CH₄⁹⁺ as a trigonal bipyramid: a lower bound from the local energy of a combination of Slater functions

An electron moves around these fixed nuclei, with positions (x, y, z) in bohr:
  1: charge 6 at (0.008, 0, 0)
  2: charge 1 at (−0.511, 0.3, 0)
  3: charge 1 at (−0.511, −0.3, 0)
  4: charge 1 at (−0.338, 0, 0.492)
  5: charge 1 at (−0.338, 0, −0.492)
E is the ground-state energy. In atomic units, without the constant repulsion between the nuclei, H = −∇²/2 + V, where V is the sum over the nuclei of −(charge)/(distance from the nucleus). Write Δ for ∇².
A variational calculation with many Gaussians gives E ≈ −24.745 (computed). The task is to prove a lower bound without a basis set.

Terms that are alike share a coefficient, and are written as sums:
  Σ is over all the nuclei
  Σ_A is over nucleus 1
  Σ_B is over nuclei 2 and 3
  Σ_C is over nuclei 4 and 5
  Σ_K is over the pairs (1, 2) and (1, 3), 0.60 apart
  Σ_L is over the pairs (1, 4) and (1, 5), 0.60 apart
  Σ_M is over the pair (2, 3), 0.60 apart
  Σ_N is over the pairs (2, 4), (2, 5), (3, 4) and (3, 5), 0.60 apart
  Σ_T is over the triple (1, 2, 3)
Inside a sum, a, b and d are the electron's distances from the first, second and third nucleus. So |∇a| = 1 and Δa = 2/a, and c = ∇a·∇b is the cosine of the angle between the directions to the two nuclei. Also r² = x² + y² + z².

For a positive function P, which may have cusps but no kink across a surface, the local energy of φ = P is
  W = Hφ/φ = V − ΔP/(2P).
For any state ψ, integration by parts gives ⟨ψ|H − W|ψ⟩ = ∫|∇ψ − ψ∇φ/φ|²/2 ≥ 0, so E ≥ inf W (Barta's inequality). If P is a linear combination of fixed functions, W ≥ a given bound is one linear constraint on the coefficients for each point, so the best bound comes from linear programs, and needs no integrals. Only a few constraints are active. Adding a multiple of f to P changes W at the rate ((V − W)f − Δf/2)/P. The sum of these rates, weighted by the active constraints' Lagrange multipliers, is the rate at which the best bound starts to change, so it gives the coefficient's sign. The exception is an f that outgrows P far away, as a negative coefficient would then make P negative. Limits are for ε → 0⁺. Where W diverges, the constraint is that its leading coefficient is not negative, and the rates are those of that coefficient. The rates use the printed coefficients. Multipliers and optimized values are only computed. The multipliers add up to 1, apart from those where W diverges, and negligible ones are left out. “Proved” means that P > 0 and W ≥ the bound were verified for all configurations by interval arithmetic on boxes, with 1/r as a coordinate far away, and with each pole bounded through its coefficient. Proved bounds are rounded down, and the gaps and their percentages come from the bounds and E as printed.

Far away, W tends to −k²/2 if P falls off as exp(−kr), so the bound can only approach E if k ≤ √(−2E) ≈ 7.03. Start with equal orbitals on all the nuclei, P = Σ(exp(−6.1a)). At a nucleus, W has a pole with coefficient 6.1/P minus the charge. For one nucleus of each kind:
  nucleus 1: P ≈ 1.103, coefficient −0.470
  nucleus 2: P ≈ 1.102, coefficient 4.535
  nucleus 4: P ≈ 1.079, coefficient 4.653
A negative pole leaves W unbounded below, so this gives no bound.

Each new term comes from a scan of simple ones, with exponents and constants sized from the variational calculation. Every candidate in turn is added, with all the coefficients roughly optimized, and is set aside if that fails or makes them very large. One of the rest is picked by how close its bound comes to the computed E, with a penalty for a long formula. The other candidates shown are sampled afterwards, favouring those that gain, but leaving out any that beat it or nearly tie. Pairs of the candidates shown are tried too, though some may be skipped. A pair is kept only if it looks clearly better than those tried that include the term picked and have no tiny coefficient. The search also tries dropping a term that it added earlier. These tries are reported only when they are adopted.

Round 1. About 140 candidates are tried for a term βf, including these:
  f = Σ_K(exp(−6.1a)/(0.5 + b)), Δf = Σ_K((−12.2/(a(0.5 + b)) + 37.21/(0.5 + b) − 2/(b(0.5 + b)²) + 12.2c/(0.5 + b)² + 2/(0.5 + b)³) exp(−6.1a)).
  f = Σ_M(exp(−6.1b)/(0.2 + a) + exp(−6.1a)/(0.2 + b)), Δf = Σ_M((−12.2/(a(0.2 + b)) + 37.21/(0.2 + b) − 2/(b(0.2 + b)²) + 12.2c/(0.2 + b)² + 2/(0.2 + b)³) exp(−6.1a) + (−12.2/(b(0.2 + a)) + 37.21/(0.2 + a) − 2/(a(0.2 + a)²) + 12.2c/(0.2 + a)² + 2/(0.2 + a)³) exp(−6.1b)).
  f = Σ_N(exp(−6.1b)/(0.2 + a)), Δf = Σ_N((−12.2/(b(0.2 + a)) + 37.21/(0.2 + a) − 2/(a(0.2 + a)²) + 12.2c/(0.2 + a)² + 2/(0.2 + a)³) exp(−6.1b)).
  f = Σ_K((a − b)² exp(−3.05a − 3.05b)), Δf = Σ_K((4(a − b)/a − 6.1(a − b)²/a − 4(a − b)/b − 6.1(a − b)²/b + 4(1 − c) + 18.605(1 + c)(a − b)²) exp(−3.05a − 3.05b)).
  f = Σ_L(exp(−6.1a)/(0.5 + b)), Δf = Σ_L((−12.2/(a(0.5 + b)) + 37.21/(0.5 + b) − 2/(b(0.5 + b)²) + 12.2c/(0.5 + b)² + 2/(0.5 + b)³) exp(−6.1a)).
With all the coefficients optimized again:
  f | best β | bound
  Σ_K(exp(−6.1a)/(0.5 + b)) | 22 | −27.7
  Σ_M(exp(−6.1b)/(0.2 + a) + exp(−6.1a)/(0.2 + b)) | no bound
  Σ_N(exp(−6.1b)/(0.2 + a)) | no bound
  Σ_K((a − b)² exp(−3.05a − 3.05b)) | 12 | −49.8
  Σ_L(exp(−6.1a)/(0.5 + b)) | 4.8 | −27.8
Keep Σ_K(exp(−6.1a)/(0.5 + b)), so that P = Σ(exp(−6.1a)) + β Σ_K(exp(−6.1a)/(0.5 + b)).
With β = 20, E ≥ −27.7 is proved, which leaves a gap of 3.0 to the computed E.
At the optimum, the active constraints are:
  (1) (0.11, 0, 0), 0.10 from nucleus 1: multiplier 0.97
  (2) (−0.19, 0, 0.36), 0.20 from nucleus 4: multiplier 0.03

Round 2. About 140 candidates are tried for a term γf, including these:
  f = Σ_K(exp(−3.05a − 6.1b)), Δf = Σ_K((−6.1/a − 12.2/b + 9.3025(5 + 4c)) exp(−3.05a − 6.1b)).
  f = Σ_C(a³ exp(−6.1a)), Δf = Σ_C((12a − 48.8a² + 37.21a³) exp(−6.1a)). It outgrows P far away, so γ ≥ 0.
  f = Σ_K(exp(−6.1a)/(0.2 + b)), Δf = Σ_K((−12.2/(a(0.2 + b)) + 37.21/(0.2 + b) − 2/(b(0.2 + b)²) + 12.2c/(0.2 + b)² + 2/(0.2 + b)³) exp(−6.1a)).
  f = x² exp(−6.1√(0.05 + r²))/(0.05 + r²), Δf = (2/(0.05 + r²) − 42.7x²/((0.05 + r²)√(0.05 + r²)) − 14x²/(0.05 + r²)² + 37.21r²x²/(0.05 + r²)² + 30.5r²x²/((0.05 + r²)²√(0.05 + r²)) + 8r²x²/(0.05 + r²)³) exp(−6.1√(0.05 + r²)).
  f = Σ_B(a exp(−10a)), Δf = Σ_B((2/a − 40 + 100a) exp(−10a)).
With all the coefficients optimized again:
  f | rates at (1), (2) | weighted sum | best γ | bound
  Σ_K(exp(−3.05a − 6.1b)) | −0.045, −0.036 | −0.045 | −2.8 | −27.26
  Σ_C(a³ exp(−6.1a)) | −0.018, −0.025 | −0.018 | no gain (meaning under about 1% of what is left to gain)
  Σ_K(exp(−6.1a)/(0.2 + b)) | −0.11, −0.13 | −0.11 | −4.5 | −26.36
  x² exp(−6.1√(0.05 + r²))/(0.05 + r²) | 0.12, 0.00052 | 0.12 | 1.4 | −27.60
  Σ_B(a exp(−10a)) | −0.0045, −0.016 | −0.0048 | no gain
Keep Σ_K(exp(−6.1a)/(0.2 + b)), so that P = Σ(exp(−6.1a)) + β Σ_K(exp(−6.1a)/(0.5 + b)) + γ Σ_K(exp(−6.1a)/(0.2 + b)).
With γ = −5 and β = 14, E ≥ −26.38 is proved, which leaves a gap of 1.6.
At the optimum, the active constraints are:
  (1) (−0.13, 0, 0.3), 0.28 from nucleus 4: multiplier 0.91
  (2) (−0.33, 0.16, 0), 0.23 from nucleus 2: multiplier 0.09

Round 3. So far k = 6.1. Try other values in P = Σ(exp(−ka)) + β Σ_K(exp(−ka)/(0.5 + b)) + γ Σ_K(exp(−ka)/(0.2 + b)), optimizing the coefficients for each:
  k = 5: no bound
  k = 5.6: no bound
  k = 6.1: −26.36
  k = 6.6: set aside (meaning that the optimization failed, or made a coefficient far larger)
  k = 7: set aside
So k stays at 6.1.

Round 4. About 140 candidates are tried for a term δf, including these:
  f = Σ_T(exp(−2.1a − 2.1b − 2.1d)).
  f = Σ_K(exp(−3.05a − 3.05b)/(a + b)), Δf = Σ_K((−6.1/(a(a + b)) − 6.1/(b(a + b)) + 18.605(1 + c)/(a + b) − 2/(a(a + b)²) − 2/(b(a + b)²) + 12.2(1 + c)/(a + b)² + 4(1 + c)/(a + b)³) exp(−3.05a − 3.05b)).
  f = x exp(−6.1√(0.2 + r²))/(0.2 + r²), Δf = (−30.5x/((0.2 + r²)√(0.2 + r²)) − 10x/(0.2 + r²)² + 37.21r²x/(0.2 + r²)² + 30.5r²x/((0.2 + r²)²√(0.2 + r²)) + 8r²x/(0.2 + r²)³) exp(−6.1√(0.2 + r²)).
  f = Σ_N((b − a) exp(−6.1b)), Δf = Σ_N((−2/a + 2/b − 12.2(b − a)/b + 12.2(c − 1) + 37.21(b − a)) exp(−6.1b)).
With all the coefficients optimized again:
  f | rates at (1), (2) | weighted sum | best δ | bound
  Σ_T(exp(−2.1a − 2.1b − 2.1d)) | 0.071, 0.90 | 0.15 | 1.6 | −26.27
  Σ_K(exp(−3.05a − 3.05b)/(a + b)) | −0.16, 4.4 | 0.25 | 1.4 | −26.12
  x exp(−6.1√(0.2 + r²))/(0.2 + r²) | −0.16, −0.27 | −0.17 | −0.26 | −26.31
  Σ_N((b − a) exp(−6.1b)) | 0.44, 0.52 | 0.45 | 0.58 | −26.23
Keep Σ_K(exp(−3.05a − 3.05b)/(a + b)), so that P = Σ(exp(−6.1a)) + β Σ_K(exp(−6.1a)/(0.5 + b)) + γ Σ_K(exp(−6.1a)/(0.2 + b)) + δ Σ_K(exp(−3.05a − 3.05b)/(a + b)).
With δ = 1.4, γ = −12.2 and β = 26, E ≥ −26.15 is proved, which leaves a gap of 1.4.
At the optimum, the active constraints are:
  (1) (−0.16, 0, 0.3), 0.26 from nucleus 4: multiplier 0.46
  (2) (0.05, 0, 0), 0.042 from nucleus 1: multiplier 0.4
  (3) (−0.34, 0.19, 0), 0.20 from nucleus 2: multiplier 0.14

Round 5. About 140 candidates are tried for a term ηf, including these:
  f = Σ_K(a exp(−6.1b)), Δf = Σ_K((2/a − 12.2a/b + 37.21a − 12.2c) exp(−6.1b)). It outgrows P far away, so η ≥ 0.
  f = Σ_A(exp(−10a)), Δf = Σ_A((100 − 20/a) exp(−10a)).
  f = Σ_L((a² − b²) exp(−10a)), Δf = Σ_L((−60a + 20b²/a + 100a² − 100b² + 40bc) exp(−10a)).
  f = Σ_L((a² − b²) exp(−20a)), Δf = Σ_L((−120a + 40b²/a + 400a² − 400b² + 80bc) exp(−20a)).
With all the coefficients optimized again:
  f | rates at (1), (2), (3) | weighted sum | best η | bound
  Σ_K(a exp(−6.1b)) | −0.12, −0.070, −0.57 | −0.16 | no gain
  Σ_A(exp(−10a)) | −0.25, 3.0, −0.20 | 1.1 | 0.46 | −25.85
  Σ_L((a² − b²) exp(−10a)) | 0.20, −3.0, 0.15 | −1.1 | −0.54 | −25.87
  Σ_L((a² − b²) exp(−20a)) | 0.032, −4.5, 0.0093 | −1.8 | −0.32 | −25.77
Keep Σ_L((a² − b²) exp(−20a)), so that P = Σ(exp(−6.1a)) + β Σ_K(exp(−6.1a)/(0.5 + b)) + γ Σ_K(exp(−6.1a)/(0.2 + b)) + δ Σ_K(exp(−3.05a − 3.05b)/(a + b)) + η Σ_L((a² − b²) exp(−20a)).
With η = −0.3, δ = 3.2, γ = −18.7 and β = 33.4, E ≥ −25.79 is proved, which leaves a gap of 1.0.

In all, P = Σ(exp(−6.1a)) + 33.4 Σ_K(exp(−6.1a)/(0.5 + b)) − 18.7 Σ_K(exp(−6.1a)/(0.2 + b)) + 3.2 Σ_K(exp(−3.05a − 3.05b)/(a + b)) − 0.3 Σ_L((a² − b²) exp(−20a))
gives E ≥ −25.79. The gap is 4.2% of the binding energy, −E.